The first gap of a non-separable three-dimensional optical lattice, without searching the zone

An atom in the infinite continuum has H = −(∂x² + 0.75∂y² + 0.75∂z²) + V, of period 2π in each coordinate, with

V = −2 C₁ − 2 C₂ − 2.5 C₃ + C₄ − 0.5 C₅ + 0.6 C₆ + 0.6 C₇ − 0.3 C₈
C₁ = cos x
C₂ = cos y
C₃ = cos z
C₄ = cos y cos z
C₅ = cos y cos 2z
C₆ = cos 2x cos 2y
C₇ = cos x cos 2y cos z
C₈ = cos x cos y cos 2z

All quantities are dimensionless, and Eₙ(k) is the nth Bloch level. Bound Δ = min E₂(k) − max E₁(k).

Bounds are rounded outwards (lower ones down, upper ones up). Percentages and bounds on Δ come from the printed numbers.

First compare with separable potentials. For factors in [−1, 1], a product falls short of 1 by at most the sum of their shortfalls, and is at most the mean of their squares. Both bounds are exact at the origin:

−1 + cos y + cos z ≤ C₄ ≤ 1/2 + (1/4) cos 2y + (1/4) cos 2z
−1 + cos y + cos 2z ≤ C₅ ≤ 1/2 + (1/4) cos 2y + (1/4) cos 4z
−1 + cos 2x + cos 2y ≤ C₆ ≤ 1/2 + (1/4) cos 4x + (1/4) cos 4y
−2 + cos x + cos 2y + cos z ≤ C₇ ≤ 1/2 + (1/6) cos 2x + (1/6) cos 4y + (1/6) cos 2z
−2 + cos x + cos y + cos 2z ≤ C₈ ≤ 1/2 + (1/6) cos 2x + (1/6) cos 2y + (1/6) cos 4z
V ≥ V₋ = −3.2 − 1.4 cos x + 0.55 cos 2x − cos y + 1.025 cos 2y − 0.9 cos z − 0.175 cos 4z
V ≤ V₊ = 2.2 − 2.3 cos x + 0.1 cos 2x + 0.15 cos 4x − 2.8 cos y + 0.25 cos 2y + 0.25 cos 4y − 2.5 cos z − 0.45 cos 2z

Their bands are sums of one-dimensional bands, whose edges are periodic or antiperiodic levels. Leaving out the constants:

axis | V₋: band 1 starts above | V₋: band 2 starts above | V₊: band 1 ends below
x | −0.542 | 0.425 | −1.257
y | −0.394 | 0.042 | −1.713
z | −0.382 | 0.466 | −1.789

So E₁ ≤ 2.2 − 1.257 − 1.713 − 1.789 = −2.559 and, exciting along y, E₂ ≥ −3.2 − 0.542 + 0.042 − 0.382 = −4.082. These bounds overlap, so they don't decide whether there is a gap.

Next put walls at x, y, z = ±π. Every Bloch state is allowed by free (Neumann) walls, and every state within hard (Dirichlet) walls obeys any Bloch condition. So at all k, E₂ is at least the second free level N₂, and E₁ at most the first hard level D₁. The box's states separate by parity. Term by term V ≥ −(2×1 + 2×1 + 2.5×1 + 1×1 + 0.5×1 + 0.6×1 + 0.6×1 + 0.3×1) = −9.5, and subdividing the cell proves V ≥ v = −6.04.

The factor cosⁿ(x/2) vanishes on the walls, and has ⟨−∂x²⟩ = n²/(8n − 4) and ⟨cos hx⟩ = n!²/[(n − h)!(n + h)!]. The product with n = 3, 2 and 5 has kinetic energy 9/20 + 1/4 + 25/48, and ⟨C₁⟩ = 3/4, ⟨C₂⟩ = 2/3, ⟨C₃⟩ = 5/6, ⟨C₄⟩ = 5/9, ⟨C₅⟩ = 20/63, ⟨C₆⟩ = 1/20, ⟨C₇⟩ = 5/48 and ⟨C₈⟩ = 5/21. So D₁ ≤ −3.277.

N₂ is the least of the second all-even free level and the other parities' lowest ones.

In large bases of sines and cosines, Ritz's method and a Schur complement, with V ≥ −6.04 on the omitted functions, give:

walls | first function | its energy | lowest level | second level
free | 1 | 0 | [−3.346, −3.345] | [−1.432, −1.431]
free | sin(z/2) | 1.4375 | [−1.646, −1.645] | –
free | sin(y/2) | 1.1875 | [−2.46990, −2.46989] | –
free | sin(x/2) | 1.25 | [−1.813, −1.812] | –
free | sin(y/2) sin(z/2) | 2.875 | [−0.656, −0.655] | –
free | sin(x/2) sin(z/2) | 2.6875 | [−0.167, −0.166] | –
free | sin(x/2) sin(y/2) | 2.4375 | [−0.524, −0.523] | –
free | sin(x/2) sin(y/2) sin(z/2) | 4.125 | [1.203, 1.204] | –
hard | cos(x/2) cos(y/2) cos(z/2) | −2.375 | [−3.33029, −3.33028] | –

So N₂ ≥ −2.46990, from the sin(y/2) level, D₁ ≤ −3.33028, and Δ ≥ 0.86038. Conversely, E₂ ≤ −2.46989 at k = (0, 1/2, 0) and E₁ ≥ −3.33029 at (1/2, 1/2, 1/2), so Δ ≤ 0.86040. Reflected in the walls, a box's states are Bloch states, and here the walls lose nothing within the precision. Smaller bases, with at least one function for each level, fall short of that upper bound on Δ as follows.

kinetic energy up to | free functions | N₂ ≥ | D₁ ≤ | Δ ≥ | relative shortfall | time
1 | 15 | −5.54 | −2.37 | −3.17 | 468% | 66 ms
2.5 | 40 | −4.29 | −2.94 | −1.35 | 257% | 0.2 s
5 | 99 | −2.78 | −3.25 | 0.47 | 45% | 83 ms
10 | 247 | −2.475 | −3.324 | 0.849 | 1.3% | 0.2 s
20 | 628 | −2.46993 | −3.33025 | 0.86032 | 0.0093% | 0.3 s

Moving one pair of walls to 0 and 2π gives N₂ ≥ −3.34 and D₁ ≤ −1.806 for x; N₂ ≥ −3.339 and D₁ ≤ −2.466 for y; N₂ ≥ −3.344 and D₁ ≤ −1.631 for z. Each of these fails to separate the bands.